5 to 62 fermions held together by a power-law potential in two dimensions

N identical fermions move in the two-dimensional continuum at zero total momentum, with H = Σpᵢ²/2m + Σv(rᵢⱼ) over all pairs and v(r) = −1/√r. Units are ħ = m = 1. They have three spin states. Bound the bottom E of the spectrum when these hold 2 + 2 + 1, 3 + 3 + 3, 10 + 10 + 10 or 21 + 21 + 20 particles.

Bounds are rounded outwards (lower ones down, upper ones up), with each boson energy in the summary rounded up. Gaps come from the printed numbers.

Pairs. At zero total momentum H is the sum over pairs of ap² + v with a = 2/N (Hall–Post), so an even pair is above that operator's lowest even level, and an odd pair above its lowest odd one (0 if there is none). Even pairs outnumber odd ones by at most Σ(column − row) over the Young diagram whose columns are the spin populations.
Stars. H is also half the sum, over each choice of a central particle, of the others moving independently around it in ap² + v with a = 1/(N − 1) (Lévy-Leblond). They must fill its levels by Pauli's rule. Let Fₙ be the sum of the lowest n states; labels such as 1p count the levels within a partial wave. A spin state with n particles then contributes [(N − n)Fₙ + nFₙ₋₁]/2.
Upper bounds come from determinants of oscillator orbitals, the lowest being exp(−r²/2s), filled in the order x, y, xx, xy, …. With Q quanta, their internal kinetic energy is (Q + (N − 1))/2s, and their potential energy is a sum of Talmi integrals Iₖ, the means of v in the densities r²ᵏ exp(−r²/2s). As v is concave in r², any tangent α + λr² lies above it, and that solvable problem bounds E from the same side (envelope theory).

N = 2 + 2 + 1. At a = 2/5 the even and odd levels are at least −0.8763 and −0.4654. The diagram gives 2, so at least 4 of the 10 pairs are odd, and E ≥ 6 × (−0.8763) + 4 × (−0.4654) ≥ −7.120. At a = 1/4 the lowest states are at or above −1.0250 (1s) and −0.5443 (1p ×2), so E ≥ 3 F₂ + 4 F₁ = 3 × (−1.5693) + 4 × (−1.0250) ≥ −8.808. The determinant has Q = 2 and ⟨H⟩ = 3/s + (23/4)I₀ + (7/2)I₁ + (3/4)I₂. At s = 1.44, I₀, I₁, … ≈ −0.94067, −0.70550, −0.61731, so ⟨H⟩ ≈ 2.0833 − 8.3411 and E ≤ −6.257. The tangent at r = 2.35 has α ≈ −0.8154 and λ ≈ 0.02953, so E ≤ 10α + 6√(10λ) ≤ −4.893.

N = 3 + 3 + 3. At a = 2/9 the even and odd levels are at least −1.066 and −0.567. The diagram gives 0, so at least 18 of the 36 pairs are odd, and E ≥ 18 × (−1.066) + 18 × (−0.567) ≥ −29.40. At a = 1/8 the lowest states are at or above −1.292 (1s) and −0.686 (1p ×2), so E ≥ 9 F₃ + 4.5 F₂ = 9 × (−2.664) + 4.5 × (−1.978) ≥ −32.88. The determinant has Q = 6 and ⟨H⟩ = 7/s + 15I₀ + 15I₁ + 6I₂. At s = 0.869, I₀, I₁, … ≈ −1.0673, −0.80045, −0.70039, so ⟨H⟩ ≈ 8.06 − 32.22 and E ≤ −24.16. The tangent at r = 1.95 has α ≈ −0.8951 and λ ≈ 0.04708, so E ≤ 36α + 14√(18λ) ≤ −19.33.

N = 10 + 10 + 10. At a = 1/15 the even and odd levels are at least −1.593 and −0.846. The diagram gives −105, so at least 270 of the 435 pairs are odd, and E ≥ 165 × (−1.593) + 270 × (−0.846) ≥ −491.3. At a = 1/29 the lowest states are at or above −1.984 (1s), −1.054 (1p ×2), −0.935 (2s), −0.765 (1d ×2), −0.716 (2p ×2), −0.664 (3s) and −0.617 (1f ×2), so E ≥ 30 F₁₀ + 15 F₉ = 30 × (−9.270) + 15 × (−8.653) ≥ −407.9. The determinant has Q = 60 and ⟨H⟩ ≈ 44.5/s − 326.51/s^(1/4). At s = 0.445, ⟨H⟩ ≈ 100.00 − 399.77 and E ≤ −299.7. The tangent at r = 1.85 has α ≈ −0.9190 and λ ≈ 0.05370, so E ≤ 435α + 89√(60λ) ≤ −240.0.

N = 21 + 21 + 20. At a = 1/31 the even and odd levels are at least −2.029 and −1.077. The diagram gives −549, so at least 1220 of the 1891 pairs are odd, and E ≥ 671 × (−2.029) + 1220 × (−1.077) ≥ −2676. At a = 1/61 the lowest states are at or above −2.542 (1s), −1.350 (1p ×2), −1.198 (2s), −0.980 (1d ×2), −0.917 (2p ×2), −0.850 (3s), −0.790 (1f ×2), −0.755 (2d ×2), −0.718 (3p ×2), −0.679 (4s), −0.672 (1g ×2), −0.648 (2f ×2) and −0.625 (3d ×2), so E ≥ 41 F₂₁ + 42 F₂₀ + 10 F₁₉ = 41 × (−19.554) + 42 × (−18.929) + 10 × (−18.281) ≥ −1780. The determinant has Q = 205 and ⟨H⟩ ≈ 133/s − 1304.8/s^(1/4). At s = 0.302, ⟨H⟩ ≈ 440.4 − 1760.1 and E ≤ −1319. The tangent at r = 1.82 has α ≈ −0.9266 and λ ≈ 0.05595, so E ≤ 1891α + 266√(124λ) ≤ −1051.

Summary. The first bound puts every pair in the even level. The gap is between the best lower bound and the upper one, relative to the size of the lower bound.
N | no Pauli rule | parity | stars | upper bound | gap
2 + 2 + 1 | −8.763 | −7.120 | −8.808 | −6.257 | 12% (parity)
3 + 3 + 3 | −38.38 | −29.40 | −32.88 | −24.16 | 18% (parity)
10 + 10 + 10 | −693.0 | −491.3 | −407.9 | −299.7 | 27% (stars)
21 + 21 + 20 | −3837 | −2676 | −1780 | −1319 | 26% (stars)
Subtracting the energy of a Gaussian state of as many bosons proves that antisymmetry costs at least −7.120 + 8.408 = 1.288 for N = 5, −29.40 + 36.82 = 7.42 for N = 9, −407.9 + 664.6 = 256.7 for N = 30 and −1780 + 3680 = 1900 for N = 62.